Exactly solvable pieces for the mixed-spin (2, 1/2) Heisenberg model on the simplex-decorated hyperhoneycomb lattice, J = (1/2, 1/2, 1, 2/3)

Spins 2 (A sites) and 1/2 (B sites) sit on the infinite hyperhoneycomb lattice with every site replaced by a fully connected group of sites, one for each of its bonds. Its 3D cell has twelve sites (A1 to A8, B1 to B4), and B4(0,0,−1) is B4 shifted by (0,0,−1) cells. Each cell's 18 bonds form four symmetry classes:
class 1, J₁ = 1/2: A1–B1, A2–B2, A3–B1, A4–B3, A5–B3, A6–B4, A7–B2, A8–B4 (making three-site paths)
class 2, J₂ = 1/2: A1–A3, A2–A7, A4–A5, A6–A8 (making dimers)
class 3, J₃ = 1: B1–B3, B2–B4(0,0,−1) (making dimers)
class 4, J₄ = 2/3: A1–A2, A3–A7(0,1,0), A4–A6, A5–A8(−1,0,0) (making dimers)
H = Σ J Sᵢ·Sⱼ counts each bond once, with ħ = 1. Bound the ground-state energy per site, e.

Decimal bounds are rounded outwards (lower ones down, upper ones up). Gaps and percentages come from the printed numbers.

Let cₖ be the mean of ⟨S·S⟩ over class k. The classes have 2/3, 1/3, 1/6 and 1/3 bonds per site, so e = (1/3)c₁ + (1/6)c₂ + (1/6)c₃ + (2/9)c₄. An operator inequality on a small piece, averaged over its symmetry copies, constrains c₁, c₂, c₃ and c₄ in any state. Minimizing e under such constraints gives a lower bound. A piece's sites are numbered as listed, and a sum of spins shares its letter with its quantum number.

Single bonds allow −3/2 ≤ c₁ ≤ 1 for spins 1/2 and 2, −6 ≤ c₂, c₄ ≤ 4 for spins 2 and 2 and −3/4 ≤ c₃ ≤ 1/4 for spins 1/2 and 1/2, so e ≥ −71/24, with the optimum c = (−3/2, −6, −3/4, −6).

Stars.
(a) On the two-arm star {A1, A2, A3}, K = S₂+S₃ and T = S₁+K give S₁·K = (1/2)T(T+1) − (1/2)K(K+1) − 3, with minimum −10 at (K, T) = (4, 2) (next −8 at (3, 1), then −7 at (4, 3)). Its bonds 1–3 (class 2) and 1–2 (class 4) give c₂ + c₄ ≥ −10, which the last optimum's −12 violates.
(b) On the two-arm star {A1, B1, A2}, K = S₂+S₃ and T = S₁+K give S₁·K = (1/2)T(T+1) − (1/2)K(K+1) − 3, with minimum −7 at (K, T) = (5/2, 1/2) (next −11/2 at (5/2, 3/2), then −9/2 at (3/2, 1/2)). Its bonds 1–2 (class 1) and 1–3 (class 4) give c₁ + c₄ ≥ −7, which the last optimum's −15/2 violates.
(c) On the two-arm star {B1, B3, A1}, K = S₂+S₃ and T = S₁+K give S₁·K = (1/2)T(T+1) − (1/2)K(K+1) − 3/8, with minimum −7/4 at (K, T) = (5/2, 2) (next −5/4 at (3/2, 1), then 3/4 at (3/2, 2)). Its bonds 1–3 (class 1) and 1–2 (class 3) give c₁ + c₃ ≥ −7/4, which the last optimum's −9/4 violates.
(d) On the three-arm star {A1, B1, A2, A3}, K = S₂+S₃+S₄ and T = S₁+K give S₁·K = (1/2)T(T+1) − (1/2)K(K+1) − 3, with minimum −11 at (K, T) = (9/2, 5/2) (next −9 at (7/2, 3/2), then −15/2 at (9/2, 7/2)). Its bonds 1–2 (class 1), 1–4 (class 2) and 1–3 (class 4) give c₁ + c₂ + c₄ ≥ −11, which the last optimum's −27/2 violates.
By (a), (b), (c) and (d), e = (1/18)(c₂ + c₄) + (1/18)(c₁ + c₄) + (1/6)(c₁ + c₃) + (1/9)(c₁ + c₂ + c₄) ≥ −5/9 − 7/18 − 7/24 − 11/9 = −59/24, now at c = (−1, −4, −3/4, −6).

Simplices gain nothing, as c = (−1, −4, −3/4, −6) still satisfies the one inequality kept for these pieces: 2c₁ + c₂ ≥ −6, from equal weights on the triangle {B1, A1, A3}.

Pieces with weighted inner bonds.
(e) On the tailed triangle {B1, B3, A1, A3}, K = S₃+S₄, L = S₂+K and T = S₁+L give 4S₁·L + S₃·S₄ = 2T(T+1) − 2L(L+1) + (1/2)K(K+1) − 15/2, with minimum −10 at (K, L, T) = (1, 3/2, 1) and (2, 5/2, 2) (next −9 at (0, 1/2, 0) and (3, 7/2, 3)). Its bonds 1–3, 1–4 (class 1), 3–4 (class 2) and 1–2 (class 3), counted with their weights, give 8c₁ + c₂ + 4c₃ ≥ −10, which the last optimum's −15 violates.
(f) On the tailed triangle {A1, A2, B1, A3}, K = S₃+S₄, L = S₂+K and T = S₁+L give 5S₁·L + 4S₃·S₄ = (5/2)T(T+1) − (5/2)L(L+1) + 2K(K+1) − 57/2, with minimum −51 at (K, L, T) = (3/2, 7/2, 3/2) and (5/2, 9/2, 5/2) (next −41 at (3/2, 5/2, 1/2) and (5/2, 7/2, 3/2)). Its bonds 1–3, 3–4 (class 1), 1–4 (class 2) and 1–2 (class 4), counted with their weights, give 9c₁ + 5c₂ + 5c₄ ≥ −51, which the last optimum's −59 violates.
By c₃ ≥ −3/4, c₄ ≥ −6, (e) and (f), e = (9/62)c₃ + (17/279)c₄ + (1/186)(8c₁ + c₂ + 4c₃) + (1/31)(9c₁ + 5c₂ + 5c₄) ≥ −27/248 − 34/93 − 5/93 − 51/31 = −539/248, now at c = (−14/31, −105/31, −3/4, −6).

Trial states give upper bounds.
Point the spins in a plane, with A1 at 0°, A2 at 180°, A3 at 195°, A4 at 0°, A5 at 165°, A6 at 180°, A7 at 345°, A8 at 345°, B1 at 90°, B2 at 90°, B3 at 270°, B4 at 75°, and turn them by 0°, 30° and 165° per cell along the three axes. Then c₁ = (1/2)cos 90° + (1/2)cos 105°, c₂ = 4cos 165°, c₃ = (1/4)cos 180° and c₄ = 4cos 180°, so e ≤ −1.6176.
Put A2, A3, A5, A6, B3 and B4 down and A1, A4, A7, A8, B1 and B2 up in every cell. Then 4 of 8, 4 of 4, 2 of 2 and 4 of 4 bonds are antiparallel, so c = (0, −4, −1/4, −4) and e ≤ −115/72 < −1.5972.
On each antiparallel bond, with i up and j down, now apply exp(−2iθ SˣᵢSʸⱼ), and write s = sin θ, u = cos θ. These gates commute, and a partner of spin S shortens a site's mean spin by u^(2S). Summing 2S over a site's partners gives m = 8 (A1, A5, A6, A7), 9 (A2, A3, A4, A8) and 5 (B1, B2, B3, B4). With g = uᵐ⁻¹, a gated bond's ⟨S·S⟩ is multiplied by gᵢgⱼ + s(gᵢ + gⱼ), and any other's by u^(2S) for each partner that its ends don't share:
  c₁ = (1/2)u⁵ − (1/2)u¹² − (1/2)su⁴ − (1/2)su⁸
  c₂ = −4u¹⁵ − 4su⁷ − 4su⁸
  c₃ = −(1/4)u⁸ − (1/2)su⁴
  c₄ = −4u¹⁵ − 4su⁷ − 4su⁸
At s = 0.13, c ≈ (−0.0958, −4.4956, −0.2963, −4.4956) and e ≤ −1.8296.
Or isolate the bonds {A1, A2}, {A3, A7(0,1,0)}, {A4, A6} and {A5, A8(−1,0,0)} and the bonds {B1, B3} and {B2, B4(0,0,−1)}, repeated in every cell. Rotation-averaged ground states make all other bonds vanish. So e ≤ (−4 × 4 − 2 × 3/4)/12 = −35/24 < −1.4583.

Each row keeps the pieces above it, except in the last column. Gaps run from the exact fractions above to the −1.8296 of the gated state, relative to its magnitude.
pieces added | inequalities kept for these pieces (the strongest for each left side) | e ≥ | gap | e ≥ from these and single bonds
single bonds | 8 | −2.9584 | 62% | −2.9584
stars | 7 | −2.4584 | 34% | −2.4584
simplices | 1 | −2.4584 | 34% | −2.4584
pieces with weighted inner bonds | 18 | −2.1734 | 19% | −2.1734
The last column also rests on:
  for simplices, e = (1/6)c₃ + (2/9)c₄ + (1/6)(2c₁ + c₂) ≥ −1/8 − 4/3 − 1 = −59/24
Of the inequalities kept in all rows together, 19 aren't printed above, as no bound in the table needs them.

So −2.1734 ≤ e ≤ −1.8296. The gated state leaves slack 0.4537 in c₃ ≥ −3/4, 1.5044 in c₄ ≥ −6, 3.5528 in (e) and 5.1818 in (f). Multiplied by 9/62, 17/279, 1/186 and 1/31, that is 19%, 27%, 6% and 49% of the gap of 0.3438 (101% in all, owing to rounding). With e ≤ −1.8296, single bonds and the lettered inequalities force −1.242 ≤ c₁ ≤ 0.887; c₂ ≤ −0.636; c₄ ≤ −2.983.

Varying J₁ alone also uses:
  12c₁ + c₂ ≥ −12, from weights 6 (1–2, 1–3) and 1 (2–3) on the triangle {B1, A1, A3}
  12c₁ + c₂ + 6c₃ ≥ −27/2, from weights 6 (1–2, 1–3, 1–4) and 1 (3–4) on the tailed triangle {B1, B3, A1, A3}
The bound is then a broken line:
J₁ | optimal c | e ≥
0 to 9/20 | (−1/9, −4, −3/4, −6) | −17/8 − (2/27)J₁
9/20 to 67/80 | (−14/31, −105/31, −3/4, −6) | −1505/744 − (28/93)J₁
67/80 to 7/8 | (−2/3, −3, −5/12, −6) | −137/72 − (4/9)J₁
7/8 to 2 | (−13/17, −48/17, −1/4, −6) | −251/136 − (26/51)J₁